Hydrogen in a hard sphere with a transverse electric field and a magnetic field

In atomic units and without spin, H = ½(p + A)² − 1/r + 6x, with A = 4(−y, x, 0), in the continuum ball r < 1, with ψ = 0 at its wall. Enclose E, the lowest level with even parity in z. Levels are counted within that sector.

Bounds are rounded outwards (lower ones and floors down, upper ones up). Gaps come from the printed numbers.

Split off U = 6x + 8(x² + y²), which is at least −6 in the ball. The rest, including 4L_z, separates, and local energies bound its first levels:
level | orbital (m) | at least | with U = −6
1 | 1s | 2.37 | −3.63
2 | 2p (−1) | 4.22 | −1.78
3 | 3d (−2) | 6.96 | 0.96
4 | 4f (−3) | 10.89 | 4.89
5 | 2p (1) | 12.22 | 6.22
6 | 3d (0) | 14.96 | 8.96

Try f = (1 − r)Y(0, 0), where Y(ℓ, m) are normalized spherical harmonics with Condon–Shortley signs.
  xY(0, 0) = r[−(√6/6)Y(1, 1) + (√6/6)Y(1, −1)], and ⟨r⟩ = 1/2.
  (x² + y²)Y(0, 0) = r²[(2/3)Y(0, 0) − (2√5/15)Y(2, 0)], and ⟨r²⟩ = 2/7.
With ⟨½p²⟩ = 5 and ⟨1/r⟩ = 5/2, E ≤ 5 − 2.5 + 32/21 ≤ 4.03, and the variance is 11.97. Temple's bound E ≥ ⟨H⟩ − variance/(ρ − ⟨H⟩) needs a floor ρ under level 2 but above ⟨H⟩, and −1.78 is too low.

To raise it, replace U by sU − 6(1 − s), so that every level rises with s. A floor ρ for one level then stays valid at larger s. There, each negative root of (H − ρ)v = μ(H − ρ)²v in a basis gives a floor ρ + 1/μ for one of the levels below (Lehmann). With 455 polynomials, and each s chosen beforehand from their Ritz values:
s | floor used | new floors, from level 1 | seconds, given the matrices
0.3 | 8.96 for level 6 | −1.51, 0.68, 3.65, 7.72, 8.67 | 0.3
0.35 | 8.67 for level 5 | −1.17, 1.08, 4.09, 8.19 | 0.08
0.75 | 8.19 for level 4 | 1.47, 4.23, 7.61 | 0.08
1 | 7.61 for level 3 | 3.06, 6.12 | 0.07
With ρ = 6.12 as the floor for level 2, the single function f gives E ≥ 4.024 − 11.97/2.096 ≥ −1.7. Four orthogonal functions, each normalized, do better:
function | row of H | row of H² | coefficient
(1 − r)Y(0, 0) | 4.024, 2.331, −1.309, 1.309 | 28.16, 72.46, −28.26, 17.78 | 10
(1 − r)(r − 1/2)Y(0, 0) | 2.331, 19.278, −0.866, 0.866 | 72.46, 533.39, −39.43, 32.50 | −1
r(1 − r)Y(1, 1) | −1.309, −0.866, 15.417, 0 | −28.26, −39.43, 287.14, −3.00 | 1
r(1 − r)Y(1, −1) | 1.309, 0.866, 0, 7.417 | 17.78, 32.50, −3.00, 104.48 | −1
That mixture has ⟨H⟩ ≈ 348.996/103 ≈ 3.388, ⟨H²⟩ ≈ 1520.87/103 ≈ 14.77 and variance 3.29, so 2.1 ≤ E ≤ 3.4.

Lehmann's lower bound is Temple's for the best mixture. Here it and Ritz's upper bound use polynomials in r, x, y and z that vanish at the wall, and Δ ≈ 3.07 is the distance to level 2.
degree | functions | Lehmann from 6.12 | Ritz | gap/Δ | seconds, given the matrices
1 | 1 | −1.7 | 4.1 | 1.9 | 0.003
2 | 4 | 2.32 | 3.23 | 0.30 | 0.003
3 | 10 | 2.88 | 3.09 | 0.068 | 0.003
4 | 20 | 3.042 | 3.063 | 0.0068 | 0.004
5 | 35 | 3.0586 | 3.0602 | 5.2e-4 | 0.004
7 | 84 | 3.059979 | 3.060010 | 1.0e-5 | 0.007
9 | 165 | 3.060009259 | 3.060009340 | 2.6e-8 | 0.02
The first floor, −1.78, is below E itself.

The best function has ⟨x⟩ ≈ −0.183 (f has 0) and ⟨x² + y²⟩ ≈ 0.173 (f has 0.190), and its largest weights are 0.8520 on Y(0, 0), 0.1300 on Y(1, −1), 0.0093 on Y(1, 1), 0.0075 on Y(2, −2) and 7.7e-4 on Y(2, 0) (uncertified).

Scaling the applied fields:
factor | steps in s | level 2's floor before | after | lower | upper
0.1 | 1 | 7.22 | 7.75 | 2.3822 | 2.3823
0.3 | 1 | 5.22 | 7.20 | 2.4475 | 2.4476
0.7 | 3 | 1.22 | 6.39 | 2.7438 | 2.7439
1 | 4 | −1.78 | 6.12 | 3.0600 | 3.0601
1.3 | 6 | −4.78 | 6.06 | 3.4024 | 3.4025